Pairing of 6 active neutrons in the orbits above ¹⁰⁰Sn: quasi-spin bounds

Above a frozen core, the model keeps five levels (d5/2, g7/2, s1/2, d3/2, h11/2) at ε = 0, 0.2, 2.4, 2.6, 3 MeV, with room for Ω = 3, 4, 1, 2, 6 time-reversed pairs. All 6 neutrons are paired (seniority 0). With p_j pairs in level j, and S₊ = Σ S_j₊ creating a pair in any state,
H = 0.4 p₂ + 4.8 p₃ + 5.2 p₄ + 6 p₅ − G S₊S₋, G = 0.3 MeV.
Bound the lowest energy E in this sector.

Bounds are rounded outwards (lower ones down, upper ones up), and the terms that go into them to the safe side. Gaps come from the printed numbers, unless stated otherwise.

The levels are quasi-spins 3/2, 2, 1/2, 1, 3, with S_j₊S_j₋ = p_j(Ω_j − p_j + 1). The Fermi sea p = (3, 0, 0, 0, 0) gives E ≤ 0 − 0.3·(3·1) = −0.9. The total quasi-spin is ≤ 8, so its Casimir gives S₊S₋ ≤ 3·14 = 42 and E ≥ 0 − 0.3·42 = −12.6. The state φ that attains 42 fills each level to 3/16, and has energy (3/16)·52.8 − 12.6 ≤ −2.70.

Cooper pairs as bosons. Since p_j ≥ S_j₊S_j₋/Ω_j, Cauchy–Schwarz shows that each pair has at least the energy z, for any z < 0 with G Σ Ω_j/(2ε_j − z) ≤ 1. At z = −2.859 that sum is 0.3·(3/2.859 + 4/3.259 + 1/7.659 + 2/8.059 + 6/8.859) < 1, so E ≥ 3·(−2.859) ≥ −8.58.

Cauchy–Schwarz. With weights w = 0.274, 0.34, 0.049, 0.092, 0.245 of sum 1, S₊S₋ ≤ Σ S_j₊S_j₋/w_j, so H ≥ Σ f_j(p_j) with convex f_j:
f₁ = −(0.3/0.274) p(4 − p), increments −3.28, −1.09, 1.09
f₂ = 0.4 p − (0.3/0.34) p(5 − p), increments −3.13, −1.36, 0.40, 2.16
f₃ = 4.8 p − (0.3/0.049) p(2 − p), increments −1.32
f₄ = 5.2 p − (0.3/0.092) p(3 − p), increments −1.32, 5.20
f₅ = 6 p − (0.3/0.245) p(7 − p), increments −1.35, 1.10, 3.55, 6.00, 8.45, 10.90
The 3 smallest increments end at −1.36 (next: −1.35) and give p = (1, 2, 0, 0, 0), so E ≥ −3.285 − 4.495 + 0 + 0 + 0 ≥ −7.78.

Two-level pieces. Write H as a sum of four pieces, each with one step of the spectrum and a share of G, so that E is at least the sum of their minima. With q pairs above level k, a piece is tridiagonal in q, for two quasi-spins that Perron–Frobenius makes maximal.
k | piece | quasi-spins | q | lowest ≥
1 | 0.4 q − 0.027 S₊S₋ | 3/2, 13/2 | 0 to 3 | −0.369
2 | 4.4 q − 0.231 S₊S₋ | 7/2, 9/2 | 0 to 3 | −5.402
3 | 0.4 q − 0.018 S₊S₋ | 4, 4 | 0 to 3 | −0.449
4 | 0.8 q − 0.024 S₊S₋ | 5, 3 | 0 to 3 | −0.675
Piece 1 has diagonal (−0.081, −0.059, 0.071, 0.309) and off-diagonal −0.027·(√39, √96, √99). Shifted by 0.369, its pivots are 0.288, 0.211, 0.109, 0.014 > 0.
Piece 2 has diagonal (−3.465, −0.451, 3.487, 8.349) and off-diagonal −0.231·(√135, √192, √147). Shifted by 5.402, its pivots are 1.94, 1.23, 0.573, 0.059 > 0.
Piece 3 has diagonal (−0.324, 0.004, 0.404, 0.876) and off-diagonal −0.018·(12, 14, 12). Shifted by 0.449, its pivots are 0.125, 0.0798, 0.0567, 0.50 > 0.
Summing all four, E ≥ −6.895.

Barta. No off-diagonal element of H is positive, so E is at least the least local energy Hψ/ψ of any ψ > 0. With the amplitude Π x_j^p_j on each placement of the 3 pairs, Hψ/ψ = Σ 2ε_j p_j − G[3 + (Σ p_j/x_j)(Σ (Ω_j − p_j) x_j)]. For x = 1, 0.877, 0.373, 0.355, 0.323, the five lowest of the 29 fillings p and the highest are
(0, 3, 0, 0, 0): 1.2 − 0.3·(3 + 3.42076·6.898) ≥ −6.779
(3, 0, 0, 0, 0): 0 − 0.3·(3 + 3·6.529) ≥ −6.777
(0, 0, 1, 2, 0): 15.2 − 0.3·(3 + 8.31477·8.446) ≥ −6.768
(1, 2, 0, 0, 0): 0.8 − 0.3·(3 + 3.2806·6.775) ≥ −6.768
(2, 1, 0, 0, 0): 0.4 − 0.3·(3 + 3.1403·6.652) ≥ −6.767
(1, 0, 0, 0, 2): 12 − 0.3·(3 + 7.192·7.883) ≥ −5.909
So E ≥ −6.779.

The projected BCS state (S₁₊ + 0.89 S₂₊ + 0.35 S₃₊ + 0.33 S₄₊ + 0.3 S₅₊)³|0⟩/3! has a squared norm of about 40.3, the t³ coefficient of (1 + t)³ (1 + 0.7921 t)⁴ (1 + 0.1225 t) (1 + 0.1089 t)² (1 + 0.09 t)⁶. It has ⟨p⟩ ≈ 1.19, 1.34, 0.0644, 0.115, 0.287 and, from unrounded values, Σ 2ε_j⟨p_j⟩ ≤ 3.16616 and ⟨S₊S₋⟩ ≥ 32.13422, so E ≤ 3.16616 − 0.3·32.13422 ≤ −6.4741. Barta's least and greatest local energies Hψ/ψ for a converged ψ > 0 (29 components, 20 ms) give −6.4768 ≤ E ≤ −6.4767, with ⟨p⟩ ≈ 1.20, 1.34, 0.0643, 0.115, 0.282. That upper bound is a gain of 5.5767 MeV on the sea, of which this projected state misses 0.047%.

The column G = 0.3 gives the gap from each lower bound above to −6.4767, as a share of that gain. The other two use their own gains, and retuned, unrounded bounds.
method | G = 0.075 | G = 0.3 | G = 1.2 | time
Casimir | 485% | 110% | 23% | <1 ms
bosons | 111% | 38% | 19% | 0.1 s
Cauchy–Schwarz | 47% | 23% | 19% | 40 ms
two-level pieces | 75% | 7.5% | 0.39% | 60 ms
Barta | 21% | 5.4% | 0.41% | 20 ms